Bound states of a network with seven attractive vertices and one lead

The wires are AD, BC, CE, DG, DH, EH of length 1; AB, DF, FI of length 2. A half-infinite lead starts at C. A continuous ψ has the energy ∫ψ′² + Σαψ(vertex)², with α = −3/2 at A and F; α = −1 at B, E, H and I; α = −1/2 at D; α = 0 at C and G. Count the levels λ = −κ² below the continuum, and bound them.

Bounds on λ and κ are rounded outwards (lower ones down, upper ones up), and for the supersolution κ coth κℓ is rounded down and κ/sinh κℓ up. Percentages and factors come from the printed bounds, and are rounded up.

For given vertex values, named after the vertices, the least energy is approached with ψ linear on the wires and nearly constant on the leads:

B²/2 + 2C² + 3D² + E² − F²/2 + G² + H² − I²/2 − AB − 2AD − 2BC − 2CE − DF − 2DG − 2DH − 2EH − FI
= (G − D)² − (1/2)(I + F)² + (1/2)(B − A − 2C)² − (1/2)(A + 2C + 2D)² + 2(C + D − E/2)² + (1/2)(E + 2D − 2H)² − (H − D)² + (D − F/2)² − (1/4)F².

With four negative squares, there are exactly four negative levels.

Cutting every wire at its midpoint lowers all levels, and forcing ψ = 0 at a vertex's neighbours raises the lowest. Either way, each attractive vertex is left at the centre of a star, whose κ solves one equation.

vertex | cut star | pinned star
A | κ[tanh(κ/2) + tanh(κ)] = 3/2, κ ≤ 1.133 | unbound: Σ1/ℓ = 3/2 ≥ 3/2
B | κ[tanh(κ/2) + tanh(κ)] = 1, κ ≤ 0.888 | unbound: Σ1/ℓ = 3/2 ≥ 1
D | κ[3 tanh(κ/2) + tanh(κ)] = 1/2, κ ≤ 0.456 | unbound: Σ1/ℓ = 7/2 ≥ 1/2
E, H | κ[2 tanh(κ/2)] = 1, κ ≤ 1.044 | unbound: Σ1/ℓ = 2 ≥ 1
F | κ[2 tanh(κ)] = 3/2, κ ≤ 0.991 | κ[2 coth(2κ)] = 3/2, κ ≥ 0.643
I | κ[tanh(κ)] = 1, κ ≤ 1.2 | κ[coth(2κ)] = 1, κ ≥ 0.957

So −1.44 ≤ λ₁ ≤ −0.915.

For given vertex values, the least energy plus κ²∫ψ² is a quadratic form. Its matrix Q has the diagonal α + κ×(leads) + Σκ coth κℓ and the off-diagonals −κ/sinh κℓ. At κ = 1.07, (κ coth κℓ, κ/sinh κℓ) is (1.355, 0.832) for ℓ = 1; (1.100, 0.256) for ℓ = 2. Rounded down and applied to (4, 2, 1, 3, 2, 21, 2, 3, 54), Q gives

A: 0.955×4 − 0.256×2 − 0.832×3 = 0.812
B: 1.455×2 − 0.256×4 − 0.832×1 = 1.054
C: 3.780×1 − 0.832×(2 + 2) = 0.452
D: 4.665×3 − 0.832×(4 + 2 + 3) − 0.256×21 = 1.131
E: 1.710×2 − 0.832×(1 + 3) = 0.092
F: 0.700×21 − 0.256×(3 + 54) = 0.108
G: 1.355×2 − 0.832×3 = 0.214
H: 1.710×3 − 0.832×(3 + 2) = 0.97
I: 0.100×54 − 0.256×21 = 0.024

Such a positive vector with no negative row (a supersolution) makes Q positive semidefinite, so λ₁ ≥ −1.1449. In general Q has one negative pivot for each level below −κ². Take the pivots from A to I.

At κ = 1.068 they are 0.952, 1.38, 3.28, 3.89, 1.50, 0.680, 1.17, 1.02, 0.00094, and at 1.067 the negative one is I's −0.00046, so −1.1407 ≤ λ₁ ≤ −1.1384.
At κ = 0.822 they are 0.601, 0.920, 2.38, 2.34, 1.08, 0.224, 0.796, −0.171, 0.0092, and at 0.821 the negative ones are H's −0.19 and I's −0.026, so −0.6757 ≤ λ₂ ≤ −0.6740.
At κ = 0.404 they are 0.158, −0.619, 4.04, 4.96, 0.652, −0.346, 0.838, 0.012, 0.038, and at 0.403 the negative ones are B's −0.63, F's −0.35 and I's −0.0067, so −0.16322 ≤ λ₃ ≤ −0.16240.
At κ = 0.288 they are 0.082, −2.16, 2.79, 3.91, 0.489, −0.475, 0.731, −0.360, 0.00069, and at 0.287 the negative ones are B's −2.2, F's −0.48, H's −0.36 and I's −0.00041, so −0.08295 ≤ λ₄ ≤ −0.08236.

Against those upper bounds, κ² of the deepest cut stars overstates the binding energies by at most 27%, 91%, a factor of 6.8 and a factor of 14, and the supersolution, with κ set just above the numerical ground state's, overstates the first by at most 0.58%.

With R the inverse of the zero-energy form's matrix, changing one α by −1/Rᵥᵥ makes that form singular, and a level passes through zero.

vertex | α | Rᵥᵥ | the count becomes
A | −3/2 | −2 | 3 for α ≥ −1
B | −1 | 0 | 4 for every α
C | 0 | 0 | 4 for every α
D | −1/2 | 0 | 4 for every α
E | −1 | −2 | 3 for α ≥ −1/2
F | −3/2 | −4 | 3 for α ≥ −5/4
G | 0 | 1 | 5 for α < −1
H | −1 | −1 | 3 for α ≥ 0
I | −1 | −6 | 3 for α ≥ −5/6 ≈ −0.833